How low can the lattice energy of rigid-ion ZnTiN₂ be, over all crystal structures?

Ions are modelled as classical hard spheres with central point charges: Zn²⁺ of radius 0.6 Å, Ti⁴⁺ of radius 0.6 Å and N³⁻ of radius 1.45 Å. Two ions that don't overlap have the energy Z_i Z_j/r, with r in Å, so the unit is e²/(4πε₀ Å), about 14.4 eV. The radii only define a model, which needn't reproduce a real compound. Bound E₀, the infimum of the Ewald energy per formula unit over all periodic arrangements with the composition ZnTiN₂, at any density and with any cell.

Bounds are rounded outwards (lower ones down, upper ones up). Gaps come from the printed bounds.

Onsager spreads each charge over its ion's surface. By Newton's theorem no pair energy changes, and the total with the self-energies Z²/(2R) is a nonnegative field energy. So E₀ ≥ −(4/0.6 + 16/0.6 + 18/1.45)/2 ≈ −(6.6667 + 26.6667 + 12.4138)/2 ≥ −22.88. Shells of like sign may overlap, since that only lowers their repulsion. So the cations' shells can grow by δ if the anions' shrink by δ. The best δ solves 4/(0.6 + δ)² + 16/(0.6 + δ)² = 18/(1.45 − δ)², and δ = 0.45 gives E₀ ≥ −(4/1.05 + 16/1.05 + 18/1)/2 ≈ −(3.8095 + 15.2381 + 18)/2 ≥ −18.53.

The contact distances are Zn–Zn 1.2, Zn–Ti 1.2, Zn–N 2.05, Ti–Ti 1.2, Ti–N 2.05, N–N 2.9, and the radius ratios are 0.41 and 0.41. Each structure type (or its antitype) below has its free parameters tuned within a range and is shrunk until ions touch. Only the nearest shells are listed.
type | N around Zn | N around Ti | touching, to 0.5% | volume (Å³) | E, at most
γ-LiFeO₂ (c/a = 2) | 6 at 2.05, 8 at 3.55 | 6 at 2.05, 8 at 3.55 | Zn–N, Ti–N, N–N | 34.5 | −15.904
α-NaFeO₂ (c/a = 4.9) | 6 at 2.05, 8 at 3.55 | 6 at 2.05, 8 at 3.55 | Zn–N, Ti–N, N–N | 34.5 | −15.765
chalcopyrite (c/a = 2.1) | 4 at 2.05, 8 at 3.88 | 4 at 2.05, 8 at 3.88 | Zn–N, Ti–N | 53.0 | −14.876
The first is I4₁/amd (origin choice 1) with a = 4.101 and c/a = 2, Zn at (0, 0, 0), Ti at (0, 0, 1/2), N at (0, 0, 0.25).
The γ-LiFeO₂ type lies 2.626 above the better smearing bound. No shells overlap in it, so all of that is field energy.

More generally, replace each pair energy by a smooth h_ij(r) that is no larger beyond contact. If the matrix of Fourier transforms ĥ_ij(k) is positive semidefinite, the sum of h over all pairs and self-pairs is a sum of squares over k, so E₀ ≥ −[h_ZnZn(0) + h_TiTi(0) + 2h_NN(0)]/2. A semidefinite program takes h_ij as a Gaussian-smoothed pair energy plus a polynomial in r² times a Gaussian, and interval arithmetic verifies it. Its dual is the relaxed optimum, a set of neighbour shells (uncertified, and counted only above 0.02 neighbours) that no crystal need have. Gaps are relative to the best lattice energy found.
method | N touching Zn | N touching Ti | h_ZnZn(0), h_TiTi(0), h_NN(0) | lower bound | gap | seconds (per Gaussian width)
ionic radii | – | – | 6.667, 26.667, 6.207 | −22.88 | 44% | –
shifted radii | – | – | 3.810, 15.238, 9.000 | −18.53 | 17% | –
degree 3 | 4.52 | 9.04 | 3.271, 13.083, 8.557 | −16.734 | 5.2% | 0.4
degree 7 | 3.68 | 7.37 | 2.881, 11.526, 8.943 | −16.147 | 1.5% | 0.9
degree 15 | 3.62 | 7.23 | 2.891, 11.563, 8.860 | −16.087 | 1.2% | 2.4
degree 23 | 3.61 | 7.23 | 2.889, 11.558, 8.862 | −16.086 | 1.1% | 4.4
So −16.086 ≤ E₀ ≤ −15.904.

nearest shells | relaxed optimum | γ-LiFeO₂ type
Zn around Zn | 9.48 at 3.01, 2.62 at 3.89 | 4 at 2.90, 4 at 4.10
Ti around Zn | 1.34 at 3.01, 4.84 at 5.05 | 8 at 2.90, 2 at 4.10
N around Zn | 3.61 at 2.05, 5.16 at 3.55 | 6 at 2.05, 8 at 3.55
Ti around Ti | 11.5 at 3.01, 2.62 at 3.89 | 4 at 2.90, 4 at 4.10
N around Ti | 7.23 at 2.05, 10.3 at 3.55 | 6 at 2.05, 8 at 3.55
N around N | 12.3 at 2.90, 9.38 at 4.32 | 12 at 2.90, 6 at 4.10
Without the hard cores between like charges, the bound falls to −16.523, and the optimum has N–N pairs at 2.60.